Choosing moments to bound the energy of an acyclic C₁₀H₁₂ non-Kekulé diradical in the Hubbard model

The molecule is C₁₀H₁₂, with the SMILES [CH2]C=C(C=C)C=CC([CH2])=C. Its 10 carbons, numbered in that order, have one π orbital each, and the nine bonds are 1–2–3–4–5, 6–7–8–9, 3–6 and 8–10. The Hamiltonian is H = −t Σ hᵢⱼ + U Σ nᵢ↑nᵢ↓, where hᵢⱼ = Σσ (c†ᵢσ cⱼσ + h.c.) hops along a bond. Here t = 1 and U = 1.5, so energies are in units of t.

E₀ is the lowest energy of this finite lattice model with 10 π electrons. Which of 11 families of constraints raise a lower bound on it most cheaply?

Bounds are rounded outwards (lower ones down, upper ones up), and in the table of candidates, shares between 1.5% and 2% are rounded down. Unless stated otherwise, gaps and percentages come from the printed numbers.

The Hückel levels are ±2.074, ±1.732, ±1, ±0.835 and 0 (twice), so 10 free electrons leave an open shell, with two in the two orbitals at 0, at a total of −11.28. With the interaction, the best determinant found, with Sᶻ = 1, gives E₀ ≤ −7.92944, and a Lanczos vector of spin 1 over 63,504 determinants gives E₀ ≤ −8.28325. Their difference, 0.35381, serves as the correlation energy.

A ground state makes the matrix ⟨A†B⟩ positive semidefinite for A, B in any list of operators, and has ⟨A†(Σnᵢ − 10)⟩ = 0, so the least ⟨H⟩ under these conditions is a lower bound. The first list has 1, cᵢσ, nᵢ, nᵢ↑nᵢ↓, cᵢ↑cᵢ↓, the spins Sᵢ and their adjoints. Averaging over spin rotations, particle–hole conjugation and the four permutations of the atoms that preserve H leaves 120 unknown moments, and the bound is −11.28273, which up to rounding is no better than dropping the interaction. No state has the optimal moments found. They make atom 8 empty, single and double with probabilities p₀ = 0.000, p₁ = 1.000 and p₂ = 0.000, for which Cauchy–Schwarz limits √(⟨h₇₈⟩² + ⟨h₈₉⟩² + ⟨h₈,₁₀⟩²) to √(8p₁)(√p₀ + √p₂) = 0.00, yet they have √(0.867² + 1.264² + 1.264²) = 1.99.

At atom 3 the equations of motion are
  [c₃↑, H] = −c₂↑ − c₄↑ − c₆↑ + 1.5n₃↓c₃↑,
  [n₃↓c₃↑, H] = 1.5n₃↓c₃↑ − (n₃↓c₂↑ − S⁻₃c₂↓ + c†₂↓c₃↑c₃↓) − (n₃↓c₄↑ − S⁻₃c₄↓ + c†₄↓c₃↑c₃↓) − (n₃↓c₆↑ − S⁻₃c₆↓ + c†₆↓c₃↑c₃↓).
They suggest some of these 11 candidates, each taken together with adjoints, spin-rotated images and i ↔ j:
- Hubbard operators: nᵢ↓cᵢ↑ on the 10 atoms
- bond hops: c†ᵢσ cⱼσ′ on the 9 bonds
- bond pairs: cᵢσ cⱼσ′ on the 9 bonds
- spin-dressed electrons: Sᶻᵢcⱼ↑ + S⁻ᵢcⱼ↓ on the 9 bonds
- charge-dressed electrons: nᵢcⱼ↑ on the 9 bonds
- pair-dressed holes: c†ⱼ↓cᵢ↑cᵢ↓ on the 9 bonds
- electron triples: cᵢ↑cᵢ↓cⱼ↑ on the 9 bonds
- spin twists: Sᵢ×Sⱼ on the 9 bonds
- distant spin dressings: Sᶻᵢcₖ↑ + S⁻ᵢcₖ↓ on the 10 pairs i, k two bonds apart
- distant pair dressings: c†ₖ↓cᵢ↑cᵢ↓ on the 10 pairs i, k two bonds apart
- four-site density matrices: ρ ⪰ 0 on the 11 connected sets of four

Each round tries every candidate left. The table gives the share of the remaining gap that it closes, and in brackets the moments that it adds. Of those that close at least 2% and a third of the round's largest share, the best per added moment is kept. A row ends when its family is kept. We stop after six rounds. Figures for sets whose bounds aren't printed use unrounded values.

candidate | round 1 | round 2 | round 3 | round 4 | round 5 | round 6
Hubbard operators | 85% (34)
bond hops | 81% (104) | 6% (104) | 9% (97) | 3% (85) | 4% (78) | 1.9% (71)
bond pairs | 45% (38) | 0% (38) | 0% (31) | 0% (31) | 0% (24) | 1.7% (24)
spin-dressed electrons | 0% (71) | 63% (100)
charge-dressed electrons | 60% (71) | 16% (100) | 15% (146) | 9% (187)
pair-dressed holes | 54% (60) | 11% (95) | 7% (153) | 6% (194) | 32% (233)
electron triples | 0% (48) | 0% (42) | 0% (42) | 0% (42) | 0% (35) | 0.1% (23)
spin twists | 0% (19) | 0% (19) | 1% (19) | 0.1% (19) | 0% (19) | 0% (19)
distant spin dressings | 0% (75) | 47% (109) | 39% (170)
distant pair dressings | 0% (83) | 8% (117) | 1.9% (180) | 1.8% (262) | 6% (303) | 23% (294)
four-site density matrices | 89% (2501) | 60% (2478) | 47% (2417) | 27% (2335) | 34% (2248) | 40% (2141)

round | added | moments | largest block | seconds for the kept set | E₀ ≥ | gap/correlation energy
1 | Hubbard operators | 154 | 14 | 0.07 | −8.72693 | 125%
2 | spin-dressed electrons | 254 | 26 | 0.1 | −8.44798 | 47%
3 | distant spin dressings | 424 | 38 | 0.3 | −8.38451 | 29%
4 | charge-dressed electrons | 611 | 50 | 0.5 | −8.37539 | 26%
5 | pair-dressed holes | 844 | 62 | 1 | −8.34578 | 18%
6 | distant pair dressings | 1138 | 74 | 1.5 | −8.33147 | 14%

The spin-dressed electrons work together with the Hubbard operators: they raise the bound by under 0.001 in round 1, but by 0.27895 in round 2. Once the Hubbard operators are in, the gain from four-site density matrices falls from 2.665 to 0.268. Leaving one family out of the final set multiplies its gap by 4.1 (Hubbard operators), 2.8 (spin-dressed electrons), 1.93 (distant spin dressings), 1.63 (charge-dressed electrons), 1.80 (pair-dressed holes) and 1.30 (distant pair dressings).

Here are some uncertified moments of the optima found, beside the symmetry-averaged trial state's. Spin correlations are left out where the energy needn't fix them yet.

moment | round 1 | round 2 | round 6 | trial state
⟨n₁↑n₁↓⟩ | 0.128 | 0.145 | 0.155 | 0.159
⟨n₂↑n₂↓⟩ | 0.175 | 0.181 | 0.187 | 0.189
⟨n₃↑n₃↓⟩ | 0.157 | 0.183 | 0.191 | 0.196
⟨n₆↑n₆↓⟩ | 0.169 | 0.181 | 0.190 | 0.193
⟨n₇↑n₇↓⟩ | 0.141 | 0.166 | 0.173 | 0.179
⟨h₁₂⟩ | 1.590 | 1.581 | 1.598 | 1.611
⟨h₂₃⟩ | 0.964 | 0.961 | 0.944 | 0.934
⟨h₃₆⟩ | 1.053 | 1.067 | 1.083 | 1.080
⟨h₆₇⟩ | 1.395 | 1.397 | 1.383 | 1.393
⟨h₇₈⟩ | 0.875 | 0.897 | 0.903 | 0.877
⟨S₁·S₂⟩ | – | −0.374 | −0.373 | −0.374
⟨S₂·S₃⟩ | – | −0.158 | −0.130 | −0.121
⟨S₃·S₆⟩ | – | −0.176 | −0.171 | −0.162
⟨S₆·S₇⟩ | – | −0.291 | −0.275 | −0.274

The mean occupations per one-electron orbital, each rounded on its own, are:

level | round 1 | round 2 | round 6 | trial state
−2.074 | 1.984 | 1.976 | 1.973 | 1.975
−1.732 | 1.977 | 1.966 | 1.969 | 1.968
−1.000 | 1.936 | 1.938 | 1.941 | 1.941
−0.835 | 1.912 | 1.925 | 1.931 | 1.931
0.000 | 1.000 | 1.000 | 1.000 | 1.000
0.835 | 0.088 | 0.075 | 0.069 | 0.069
1.000 | 0.064 | 0.062 | 0.059 | 0.059
1.732 | 0.023 | 0.034 | 0.031 | 0.032
2.074 | 0.016 | 0.024 | 0.027 | 0.025

With the multipliers checked in interval arithmetic, the families kept give −8.33147 ≤ E₀ ≤ −8.28325. For other values of U, here is the bracket with the first list and Hubbard operators, and the share of it that one more family closes. Families that would need 1800 moments or more in the original model are left out.

U | 1 | 2 | 4 | 8 | 16
E₀ ≤ | −9.183 | −7.480 | −5.133 | −2.944 | −1.535
E₀ ≥ | −9.484 | −8.056 | −6.040 | −3.862 | −2.149
bond hops | 2% | 9% | 14% | 11% | 6%
bond pairs | 0% | 0% | 0% | 0% | 0%
spin-dressed electrons | 65% | 61% | 56% | 57% | 60%
charge-dressed electrons | 15% | 18% | 19% | 20% | 17%
pair-dressed holes | 12% | 10% | 8% | 5% | 2%
electron triples | 0% | 0% | 0% | 0% | 0%
spin twists | 0% | 0% | 0% | 0% | 0%
distant spin dressings | 51% | 42% | 32% | 21% | 11%
distant pair dressings | 11% | 6% | 2% | 1% | 0.1%